A contact force in a linear-plus-quartic potential

(a) A particle on the line has H = −d²/dx² − 3δ(x) + V with V = x⁴ + |x| (ħ²/2m = 1). Enclose its lowest energy E₀.
(b) As in (a), with H = −d²/dx² − 6δ(x) + V.

Bounds are rounded outwards (lower ones down, upper ones up). Gaps and percentages come from the rounded numbers as printed.

(a) The ground state is even, so work on x > 0. The energy is ∫(ψ′² + Vψ²) − (3/2)ψ(0)². Completing the square with any W gives ∫((ψ′ + Wψ)² + Uψ²), with U = V + W′ − W², plus a boundary term. The boundary term is (W(0) − 3/2)ψ(0)², so W(0) = 3/2 gives E₀ ≥ inf U.

For W = 3/2, U = x⁴ + x − 9/4, and
  U + 9/4 = x⁴ + x ≥ 0
so E₀ ≥ −9/4 = −2.25.

With W = 3/2 + ax, inf U is largest near a = 0.348. For W = 3/2 + x/3, U = x⁴ + x + 1/3 − (x²/9 + x + 9/4), and
  U + 48/25 = x⁴ − x²/9 + 1/300 = (x² − 1/18)² + 1/4050 ≥ 0
so E₀ ≥ −48/25 = −1.92.

With W = 3/2 + ax + bx², inf U is largest near a = 0.370 and b = 0.203. For W = 3/2 + 3x/8 + 7x²/32, U = x⁴ + x + 7x/16 + 3/8 − (49x⁴/1024 + 21x³/128 + 51x²/64 + 9x/8 + 9/4), and
  U + 3773/2000 = (x − 3/5)²(975x²/1024 + 501x/512 + 133/5120) + (11/1280)(x − 1/2)² ≥ 0
so E₀ ≥ −3773/2000 > −1.887.

Upper bound. In this form of the energy a trial state needs no condition at 0. Take ψ = (1 + x)φ with φ = e^(−5x/2), so that ψ′/φ = −5x/2 − 3/2. Averaging over the normalized φ², ⟨xⁿ⁺¹⟩/⟨xⁿ⟩ = (n + 1)/5, so ⟨x⟩ = 1/5, ⟨x²⟩ = 2/25, ⟨x³⟩ = 6/125, ⟨x⁴⟩ = 24/625, ⟨x⁵⟩ = 24/625 and ⟨x⁶⟩ = 144/3125. Then
  norm = ⟨x² + 2x + 1⟩ = 2/25 + 2/5 + 1 = 37/25
  kinetic = ⟨25x²/4 + 15x/2 + 9/4⟩ = 1/2 + 3/2 + 9/4 = 17/4
  potential = ⟨x⁶ + 2x⁵ + x⁴ + x³ + 2x² + x⟩ = 144/3125 + 48/625 + 24/625 + 6/125 + 4/25 + 1/5 = 1779/3125
Also ψ(0)²/∫φ² = 5, so E₀ ≤ (17/4 + 1779/3125 − 15/2)/(37/25) < −1.811.

So −1.887 ≤ E₀ ≤ −1.811, a gap of 18% of the height above the sum of min V and the bare contact level (0.415). Numerically (uncertified) E₀ ≈ −1.8347. On the same scale the lower bounds −2.250, −1.920 and −1.887 miss it by 100%, 21% and 13%, and the upper by 5.7%.

(b) The energy is ∫(ψ′² + Vψ²) − 3ψ(0)². The boundary term is (W(0) − 3)ψ(0)², so W(0) = 3 gives E₀ ≥ inf U.

For W = 3, U = x⁴ + x − 9, and
  U + 9 = x⁴ + x ≥ 0
so E₀ ≥ −9.

With W = 3 + ax, inf U is largest near a = 0.168. For W = 3 + x/6, U = x⁴ + x + 1/6 − (x²/36 + x + 9), and
  U + 25441/2880 = x⁴ − x²/36 + 1/2880 = (x² − 1/72)² + 1/6480 ≥ 0
so E₀ ≥ −25441/2880 > −8.8337.

With W = 3 + ax + bx², inf U is largest near a = 0.171 and b = 0.0467. For W = 3 + 17x/100 + x²/20, U = x⁴ + x + x/10 + 17/100 − (x⁴/400 + 17x³/1000 + 3289x²/10000 + 51x/50 + 9), and
  U + 883/100 = x(x − 1/3)²(399x/400 + 196799/305000) + (841/305000)x(x − 151/87)² ≥ 0
so E₀ ≥ −883/100 = −8.83.

Upper bound. Take ψ = (1 + x/2)φ with φ = e^(−7x/2), so that ψ′/φ = −7x/4 − 3. Averaging over the normalized φ², ⟨xⁿ⁺¹⟩/⟨xⁿ⟩ = (n + 1)/7, so ⟨x⟩ = 1/7, ⟨x²⟩ = 2/49, ⟨x³⟩ = 6/343, ⟨x⁴⟩ = 24/2401, ⟨x⁵⟩ = 120/16807 and ⟨x⁶⟩ = 720/117649. Then
  norm = ⟨x²/4 + x + 1⟩ = 1/98 + 1/7 + 1 = 113/98
  kinetic = ⟨49x²/16 + 21x/2 + 9⟩ = 1/8 + 3/2 + 9 = 85/8
  potential = ⟨x⁶/4 + x⁵ + x⁴ + x³/4 + x² + x⟩ = 180/117649 + 120/16807 + 24/2401 + 3/686 + 2/49 + 1/7 = 48639/235298
Also ψ(0)²/∫φ² = 7, so E₀ ≤ (85/8 + 48639/235298 − 21)/(113/98) < −8.8185.

So −8.8300 ≤ E₀ ≤ −8.8185, a gap of 6.4% of the height above the sum of min V and the bare contact level (0.181). Numerically (uncertified) E₀ ≈ −8.81935. On the same scale the lower bounds −9.0000, −8.8337 and −8.8300 miss it by 100%, 7.9% and 5.9%, and the upper by 0.47%.